Bose–Bose mixture on the hyperkagome lattice at filling 1/2 + 1/2

Each site of the infinite hyperkagome lattice (corner-sharing triangles in three dimensions) holds any number of bosons a and b, with n = n_a + n_b. A site has 4 neighbours.
H = −Σ_⟨ij⟩ K_ij + Σ u_i, with K_ij = a_i†a_j + b_i†b_j + h.c. and u = 3n_a(n_a − 1) + 3n_b(n_b − 1) + (3/2)n_a n_b.
Bound e, the lowest energy per site at mean density ⟨n_a⟩ = 1/2 and ⟨n_b⟩ = 1/2.

Bounds and percentage ranges are rounded outwards (lower ends down, upper ends up). Gaps and other percentages come from the printed numbers.

Anderson's bound writes H as a sum of overlapping cluster Hamiltonians h, each at least its lowest level. A chemical potential handles the density: replacing u by v = u + n shifts e by 1. Each h conserves N = Σ n, so small N can be diagonalized (levels at or near the minimum are rounded down, to certified floors). For the tail of large N, h is bounded by a sum of one-site floors, since ±K_ij ≤ n_i + n_j, and minimizing over the composition gives u ≥ (15/8)n² − 3n.
A bond has h = −K₁₂ + ¼(v₁ + v₂). On |a, b⟩, |ab, 0⟩ (symmetrized) it is [1/2, −2; −2, 7/8]. For N = 0…5 the lowest levels, with their (N_a, N_b), are 0, −0.75 (1, 0), −1.3213 (1, 1), −1.27 (2, 1), −1.032 (2, 2), −0.065 (3, 2). For whole n the floor is 0.46875n² − 1.5n ≥ n − 3.28125 on each end, so h ≥ N − 6.5625, which is at least −0.5625 from N = 6 on. So e ≥ −1 + 2 × (−1.3213) ≥ −3.643.

For the star of bonds around a site, let h be 0.56u + 0.78n at the centre, plus the mean of 0.44u + 0.94n − 2K over its 4 neighbours. For N = 0…7 the lowest levels, with their (N_a, N_b), are 0, −0.529 (1, 0), −0.952 (1, 1), −1.151 (2, 1), −1.303 (2, 2), −1.3026 (3, 2), −1.26 (3, 3), −1.075 (4, 3), and none is below −0.849 from there to N = 14. For whole n the floor is 1.05n² − 2.9n ≥ 0.7n − 3 on the centre and 0.20625n² − 0.595n ≥ 0.7n − 2.02875 on each of 4 tips, so h ≥ 0.7N − 11.115, which is at least −0.615 from N = 15 on. The stars add up to H with u replaced by u + 1.72n, so e ≥ −1.72 − 1.303 ≥ −3.023.

Trial states bound e from above. The best Gutzwiller product of one-site states that was found has probabilities P(0), P(1), … ≈ 0.277, 0.481, 0.209, 0.031, 0.002, <0.001, … with |⟨a⟩| = 0.67 and |⟨b⟩| = 0.67. From its unrounded amplitudes, on-site energy 0.92 and hopping −3.642 give e ≤ −2.722. Products of clusters of 2 sites, holding 1/4 of the bonds, give −2.737.

In the table, a cluster's bonds first have equal weights within a class, each with its share of its ends. Then each u, n_a, n_b and bond gets its own weight. The chemical potential is optimized for every entry. Sectors up to the listed N are certified one by one, on symmetric states, which hold the lowest level by Perron–Frobenius. Gaps from the reweighted bounds to −2.737 are relative to T = 3.64, the size of the hopping energy in the cluster product.
clusters | sites | N ≤ | states in the largest sector | e ≥ (equal) | e ≥ (reweighted) | gap | seconds
bonds | 2 | 18 | 50 | −3.643 | −3.643 | 25% | 0.6
pairs of adjacent bonds | 3 | 10 | 225 | −3.218 | −3.215 | 13% | 0.9
triangles | 3 | 10 | 78 | −3.202 | −3.202 | 13% | 0.3
stars | 5 | 15 | 8579 | −3.025 | −3.023 | 7.9% | 10

For the stars, leaving the weights of n or of u unoptimized gives −3.023 or −3.025. With all weights free, also making equivalent sites agree on every P(n) up to n = 4 gives −3.022. At the reweighted optimum (−3.023) the 5-site cluster has N = 5, and P(n) ≈ 0.261, 0.502, 0.213, 0.023, 0.001, <0.001, … on a site of degree 4, against 0.276, 0.483, 0.209, 0.030, 0.002, <0.001, … in the cluster product. Thus −3.022 ≤ e ≤ −2.737, and the Gutzwiller bound is too high by 0.41% to 8.3% of T.

With the hopping scaled by s, using reweighted triangles:
s | e ≥ | Gutzwiller e ≤
1/4 | −0.486 | −0.277
1/2 | −1.332 | −0.994
3/4 | −2.252 | −1.829
5/4 | −4.169 | −3.645
3/2 | −5.145 | −4.587
2 | −7.113 | −6.505
As e is concave in s, the true hopping energy at s = 1 is at least (−7.113 + 2.737)/1 = −4.376 and at most (−2.737 + 0.486)/0.75 < −3.001.